Bottom of the lowest band, from local energies, in a centred rectangular lattice with plane group c2mm

A particle in the infinite continuum has H = −∇² + V, where

V = −1.5 C₁
C₁ = cos x cos y

The coordinates are the phases bᵢ·r of the conventional cell's reciprocal basis, so ∇² = ∂x² + 1.5∂y², with energies in units of ħ²b₁²/2m. Reciprocal vectors G = (h, j) have integer entries with h + j even, and |G|² = h² + 1.5j². Bound the least energy E₀, which is measured from V's mean.

Bounds are rounded outwards (lower ones down, upper ones up). Percentages come from the printed numbers.

Term by term, V ≥ v = −(1.5×1) = −1.5. To improve on E₀ ≥ −1.5, write H = (∇ + ∇S)†·(∇ + ∇S) + ε, with S real and periodic. Here ε = V + ∇²S − |∇S|² is the local energy of exp(−S). The first term is nonnegative and annihilates exp(−S), so min ε ≤ E₀ ≤ max ε (Barta).

Build S from C₁. Each symmetrized wave C below has −∇²C = tC, so its coefficient in ∇Cᵢ·∇Cⱼ is that in CᵢCⱼ times (tᵢ + tⱼ − t)/2.

wave | t | size at most
C₁ | 2.5 | 1
C₂ = cos 2x | 4 | 1
C₃ = cos 2y | 6 | 1
C₄ = cos 2x cos 2y | 10 | 1

C₁² = 1/4 + (1/4) C₂ + (1/4) C₃ + (1/4) C₄, so |∇C₁|² = 5/8 + (1/8) C₂ − (1/8) C₃ − (5/8) C₄

For S = s₁C₁, ε has mean −0.625 s₁², and its terms include C₁ times −1.5 − 2.5 s₁.

The coefficient −0.6 would make ∇²S cancel V. Taking just that, S = −0.6 C₁ gives
ε = −0.225 − 0.045 C₂ + 0.045 C₃ + 0.225 C₄.
The waves add up to at most 0.3150 in size, so E₀ ≥ −0.540.

Tuned for the true minimum, S = −0.48 C₁ gives
ε = −0.144 − 0.3 C₁ − 0.0288 C₂ + 0.0288 C₃ + 0.144 C₄.
Subdivision proves −0.411 ≤ ε ≤ 0.31 everywhere.

Since min ε is concave in S, it can be maximized numerically, and then proved by subdivision. The listed waves join S in order of their terms' sizes in the last ε above. The shortfall is measured from the upper end of −0.21713270 ≤ E₀ ≤ −0.21713269, which Ritz's method and a Schur complement give in 519 fully symmetric functions (the ground state is positive, so it has that symmetry).

waves in S | rounded coefficient of C₁ | E₀ ≥ | relative shortfall | time
C₁ | −0.48 | −0.411 | 89% | 35 ms
+ C₂, C₄ | −0.56 | −0.265 | 22% | 29 ms
+ C₃ | −0.57 | −0.248 | 14% | 50 ms
+ 4 more from the previous row's ε | −0.59 | −0.2205 | 1.6% | 61 ms
+ 8 more from the previous row's ε | −0.59 | −0.21730 | 0.077% | 0.1 s
+ 16 more from the previous row's ε | −0.59 | −0.2171353 | 0.0012% | 0.5 s

Add one wave to C₁ and optimize again. C₂ with a rounded coefficient of −0.012 gives E₀ ≥ −0.363 (removing 25% of the shortfall), C₃ with 0.0089 gives −0.364 (24%) and C₄ with 0.019 gives −0.286 (64%).

Second-order perturbation theory gives −1.5²×(1/4)/2.5 ≈ −0.2250, which is provably too low, by about 3.6% of |E₀|.